Density-matrix bounds for H₂NO⁺ as the N–O bond stretches, (8e, 8o)

The model geometry is planar C2v, with these bond lengths in Å: N–O 1.16; each N–H 1.06. Angle: H1–N–H2 119°. From there N–O is set to r = 1, 1.16, 1.4, 1.7, 2, 2.3 and 2.9 Å, the pieces moving rigidly. At each point H is the Coulomb Hamiltonian of 8 electrons in the 8 natural orbitals of a ¹A₁ CASSCF/cc-pVDZ solution, with 4 inner orbitals (3 a₁, 1 b₂) kept full. This finite model is defined by its integrals in double precision, and its lower bounds say nothing about the continuum.

Orbitals at 1.16 Å (C2v labels; main atomic weights):
1 (a₁): σ(N–O, N–H); N 2s 59%, H 1s 21%
2 (b₂): σ(N–H); N 2p 64%, H 1s 34%
3 (a₁): σ(N–O); N 2p 46%, O 2p 41%
4 (b₁): π(N–O); N 2p 51%, O 2p 48%
5 (b₁): π*(N–O); O 2p 50%, N 2p 48%
6 (a₁): σ*(N–O); O 2p 32%, N 2s 25%, N 2p 23%
7 (b₂): σ*(N–H); H 1s 59%, N 2p 29%
8 (a₁): σ*(N–H); H 1s 58%, N 2p 18%, non-valence 10%

E(r) is H's lowest singlet eigenvalue, in millihartree (mEh) from −130.079 hartree. The correlation energy will mean its depth below the restricted Hartree–Fock solution of H that is reached from Φ, the closed-shell determinant of these orbitals with most weight in that state. How do the lower bounds hold up along this path, and do MP2 or coupled cluster fall below them?

Energy bounds are rounded outwards (lower ones down, upper ones up), and MP2, CCSD and CCSD(T) energies towards E. The bounds' gaps, and the percentages that follow, come from the printed numbers.

⟨H⟩ is linear in the one- and two-electron density matrices (the moments), so its minimum under conditions that every state obeys is a lower bound, here certified in interval arithmetic. The minimizing moments are called the optimum. With annihilators a, occupations n = a†a and their total N, ⟨B†B⟩ ≥ 0 for any linear combination B of monomials aa (D), a†a† (Q) or a†a (G). For aaa (T1) or a†aa (T2), the three-electron terms cancel in ⟨B†B + BB†⟩ ≥ 0. The moments are spin-invariant, and obey the sum rules ⟨X(N − 8)⟩ = ⟨XS_z⟩ = 0 for X = 1 or a†a.

Full CI gives the trial state Ψ (¹A₁), which is numerically exact, so the gaps below are the lower bounds' own slack.
r | natural occupations | weight of Φ | correlation energy | E ≤
1 Å | 1.99 1.98 1.98 1.95 0.05 0.02 0.02 0.01 | 0.95 | 123 | −62.529
1.16 Å | 1.98 1.98 1.97 1.91 0.09 0.03 0.02 0.02 | 0.92 | 153 | −153.346
1.4 Å | 1.98 1.97 1.94 1.80 0.20 0.06 0.02 0.02 | 0.85 | 209 | −115.839
1.7 Å | 1.98 1.97 1.86 1.55 0.45 0.15 0.02 0.02 | 0.70 | 285 | −37.06
2 Å | 1.98 1.97 1.67 1.27 0.73 0.33 0.02 0.02 | 0.51 | 278 | 10.45
2.3 Å | 1.98 1.97 1.43 1.11 0.89 0.57 0.02 0.02 | 0.35 | 260 | 31.198
2.9 Å | 1.98 1.97 1.14 1.02 0.98 0.86 0.02 0.02 | 0.23 | 249 | 41.898

Lower bounds, with each gap as a share of the correlation energy:
r | DQ | DQG | DQG+T1 | DQG+T1+T2
1 Å | −596 (434%) | −78.08 (13%) | −66.34 (3.1%) | −62.851 (0.26%)
1.16 Å | −831 (443%) | −172.66 (13%) | −158.80 (3.6%) | −153.932 (0.38%)
1.4 Å | −1008 (427%) | −141.2 (12%) | −124.45 (4.1%) | −117.218 (0.66%)
1.7 Å | −1242 (423%) | −67.6 (11%) | −47.89 (3.8%) | −39.55 (0.87%)
2 Å | −1371 (497%) | −18.8 (11%) | 0.54 (3.6%) | 8.07 (0.86%)
2.3 Å | −1445 (568%) | 3.8 (11%) | 23.69 (2.9%) | 29.544 (0.64%)
2.9 Å | −1546 (638%) | 19.5 (9.0%) | 36.80 (2.0%) | 41.095 (0.32%)
mean seconds | 0.2 | 0.3 | 0.5 | 2.5

Next is the DQG optimum, uncertified. An eigenvalue is the least value of a condition's mean square over B with coefficients of norm 1 (– if above −10⁻⁵).
r | DQG gap | largest difference from Ψ's occupations | T1 eigenvalue | T2 eigenvalue | gap closed by T1
1 Å | 15.551 | 0.0063 | −0.0060 | −0.0095 | 75%
1.16 Å | 19.314 | 0.010 | −0.0089 | −0.012 | 72%
1.4 Å | 25.361 | 0.014 | −0.013 | −0.018 | 66%
1.7 Å | 30.54 | 0.039 | −0.023 | −0.037 | 65%
2 Å | 29.25 | 0.021 | −0.027 | −0.048 | 66%
2.3 Å | 27.398 | 0.050 | −0.051 | −0.081 | 73%
2.9 Å | 22.398 | 0.067 | −0.056 | −0.098 | 77%

At 1.16 Å, Ψ has the leading weights |22220000⟩ 0.923, |22202000⟩ 0.036, |22111100⟩ 0.0092 (digits are occupations of that point's natural orbitals, in order). The DQG optimum violates T2, for example on orbitals 1 [σ(N–O, N–H)], 3 [σ(N–O)], 6 [σ*(N–O)] and 8 [σ*(N–H)]. Take B₁ = a†₈↓a₃↑a₁↑, B₂ = a†₁↓a₈↑a₁↑ and B₃ = a†₁↓a₆↑a₃↑ (braces are anticommutators).
rounded mean of | Ψ | DQG
{B₁†, B₁} = n₁↑n₃↑(1−n₈↓) + (1−n₁↑)(1−n₃↑)n₈↓ = n₈↓ + n₁↑n₃↑ − n₁↑n₈↓ − n₃↑n₈↓ | 0.9733 | 0.9807
{B₂†, B₂} = n₁↑(1−n₁↓)n₈↑ + (1−n₁↑)n₁↓(1−n₈↑) | 0.0054 | 0.0033
{B₃†, B₃} = (1−n₁↓)n₃↑n₆↑ + n₁↓(1−n₃↑)(1−n₆↑) | 0.0049 | 0.0020
{B₁†, B₂} = [n₁↑ + (1−n₁↑)]a†₁↓a†₃↑a₈↓a₈↑ = a†₁↓a†₃↑a₈↓a₈↑ | 0.0278 | 0.0470
{B₁†, B₃} = [n₃↑ + (1−n₃↑)]a†₁↑a†₁↓a₈↓a₆↑ = a†₁↑a†₁↓a₈↓a₆↑ | −0.0076 | 0.0256
{B₂†, B₃} = [(1−n₁↓) + n₁↓]a†₁↑a†₈↑a₆↑a₃↑ = a†₁↑a†₈↑a₆↑a₃↑ | −0.0026 | −0.0027
For B = B₁ − 9B₂ − 9B₃, the last column gives ⟨B†B + BB†⟩ = 0.9807 + 81×0.0033 + 81×0.0020 − 18×0.0470 − 18×0.0256 − 162×0.0027 = −0.3342, against 1.0228 in Ψ. Alone, this 3×3 block gives E ≥ −172.41, closing 1.3% of the gap.

That optimum also violates T1, for example on orbitals 1 [σ(N–O, N–H)], 4 [π(N–O)] and 5 [π*(N–O)]. For B = a₅↑a₄↑a₁↑, {B†, B} = n₁↑n₄↑n₅↑ + (1−n₁↑)(1−n₄↑)(1−n₅↑) = 1 − n₁↑ − n₄↑ − n₅↑ + n₁↑n₄↑ + n₁↑n₅↑ + n₄↑n₅↑ has the mean 0.0007 in Ψ, but −0.0015 in that optimum. Alone, this inequality gives E ≥ −172.53, closing 0.7% of the gap.

At 1.7 Å, where the DQG gap is largest in mEh, Ψ has the leading weights |22220000⟩ 0.704, |22202000⟩ 0.180, |22111100⟩ 0.039. The DQG optimum violates T1, for example on orbitals 3 [σ(N–O)], 4 [π(N–O)], 5 [π*(N–O)] and 6 [σ*(N–O)]. Take B₁ = a₆↑a₃↓a₃↑ and B₂ = a₅↓a₄↑a₃↑.
rounded mean of | Ψ | DQG
{B₁†, B₁} = n₃↑n₃↓n₆↑ + (1−n₃↑)(1−n₃↓)(1−n₆↑) = 1 − n₃↑ − n₃↓ − n₆↑ + n₃↑n₃↓ + n₃↑n₆↑ + n₃↓n₆↑ | 0.002 | 0.000
{B₂†, B₂} = n₃↑n₄↑n₅↓ + (1−n₃↑)(1−n₄↑)(1−n₅↓) | 0.002 | −0.002
{B₁†, B₂} = [n₃↑ + (1−n₃↑)]a†₃↓a†₆↑a₅↓a₄↑ = a†₃↓a†₆↑a₅↓a₄↑ | 0.000 | −0.008
The last column's −0.002 for B₂ is already impossible, and the cross term makes it worse. For B = B₁ + B₂, ⟨B†B + BB†⟩ = 0.000 − 0.002 − 2×0.008 = −0.018, against 0.004 in Ψ. Alone, this 2×2 block gives E ≥ −66.8, closing 2.6% of the gap.

That optimum also violates T2, for example on orbitals 3 [σ(N–O)], 4 [π(N–O)], 5 [π*(N–O)] and 6 [σ*(N–O)]. Take B₁ = a†₃↓a₄↑a₃↑ and B₂ = a†₅↓a₆↑a₃↑.
rounded mean of | Ψ | DQG
{B₁†, B₁} = n₃↑(1−n₃↓)n₄↑ + (1−n₃↑)n₃↓(1−n₄↑) = n₃↓ − n₃↑n₃↓ + n₃↑n₄↑ − n₃↓n₄↑ | 0.003 | 0.002
{B₂†, B₂} = n₃↑(1−n₅↓)n₆↑ + (1−n₃↑)n₅↓(1−n₆↑) | 0.002 | −0.002
{B₁†, B₂} = [n₃↑ + (1−n₃↑)]a†₄↑a†₅↓a₆↑a₃↓ = a†₄↑a†₅↓a₆↑a₃↓ | 0.000 | −0.008
The last column's −0.002 for B₂ is already impossible, and the cross term makes it worse. For B = B₁ + B₂, ⟨B†B + BB†⟩ = 0.002 − 0.002 − 2×0.008 = −0.016, against 0.005 in Ψ. Alone, this 2×2 block gives E ≥ −66.9, closing 2.3% of the gap.

At 2.9 Å, Ψ has the leading weights |22111100⟩ 0.233, |22220000⟩ 0.227, |22202000⟩ 0.213. The DQG optimum violates T1, for example on orbitals 3 [σ(N–O)], 4 [π(N–O)], 5 [π*(N–O)] and 6 [σ*(N–O)]. Take B₁ = a₅↓a₅↑a₃↑ and B₂ = a₆↓a₅↑a₄↑.
rounded mean of | Ψ | DQG
{B₁†, B₁} = n₃↑n₅↑n₅↓ + (1−n₃↑)(1−n₅↑)(1−n₅↓) = 1 − n₃↑ − n₅↑ − n₅↓ + n₃↑n₅↑ + n₃↑n₅↓ + n₅↑n₅↓ | 0.375 | 0.485
{B₂†, B₂} = n₄↑n₅↑n₆↓ + (1−n₄↑)(1−n₅↑)(1−n₆↓) | 0.161 | 0.036
{B₁†, B₂} = [n₅↑ + (1−n₅↑)]a†₃↑a†₅↓a₆↓a₄↑ = a†₃↑a†₅↓a₆↓a₄↑ | 0.243 | 0.185
In the last column the cross term's size exceeds the Cauchy–Schwarz limit √(0.485×0.036) = 0.132. For B = B₁ − 2B₂, ⟨B†B + BB†⟩ = 0.485 + 4×0.036 − 4×0.185 = −0.111, against 0.047 in Ψ. Alone, this 2×2 block gives E ≥ 19.7, closing 0.9% of the gap.

MP2, CCSD (iterated from the CISD amplitudes) and CCSD(T) are floating-point values for the same H, on the restricted Hartree–Fock solution that Φ relaxes to. A value below a lower bound is marked with the first rung that shows it. A – means that the method was not run, the reference being too poor, or did not converge. Unmarked values lie above E.
r | HOMO–LUMO gap (hartree) | MP2 | CCSD | CCSD(T)
1 Å | 1.04 | −42.6 | −61.93 | −62.17
1.16 Å | 0.82 | −131.7 | −152.08 | −152.45
1.4 Å | 0.58 | −96.2 | −111.9 | −112.8
1.7 Å | 0.42 | 62.6 | −24.9 | −59.0 < DQG+T1
2 Å | 0.40 | 232.3 | 36.9 | −134.9 < DQG
2.3 Å | 0.39 | 247.8 | – | –
2.9 Å | 0.39 | 250.0 | 185.8 | 185.5
CCSD(T) is below this H's exact energy at 1.7 Å and 2 Å, at 2 Å by at least 8.07 − (−134.9) = 142.97 mEh (51% of the correlation energy).

One point's lower bound and another's upper bound enclose E(2.9 Å) − E(1.16 Å), which the trial energies put at 195.244.
conditions | at least | at most | width over that
DQG | 19.5 − (−153.346) = 172.846 | 41.898 − (−172.66) = 214.558 | 21%
DQG+T1 | 36.80 − (−153.346) = 190.146 | 41.898 − (−158.80) = 200.698 | 5.4%
DQG+T1+T2 | 41.095 − (−153.346) = 194.441 | 41.898 − (−153.932) = 195.83 | 0.71%
DQG proves that 1.16 Å is the lowest of these points in this orbital space, whereas DQ cannot rule out 1 Å, 1.4 Å, 1.7 Å, 2 Å, 2.3 Å or 2.9 Å.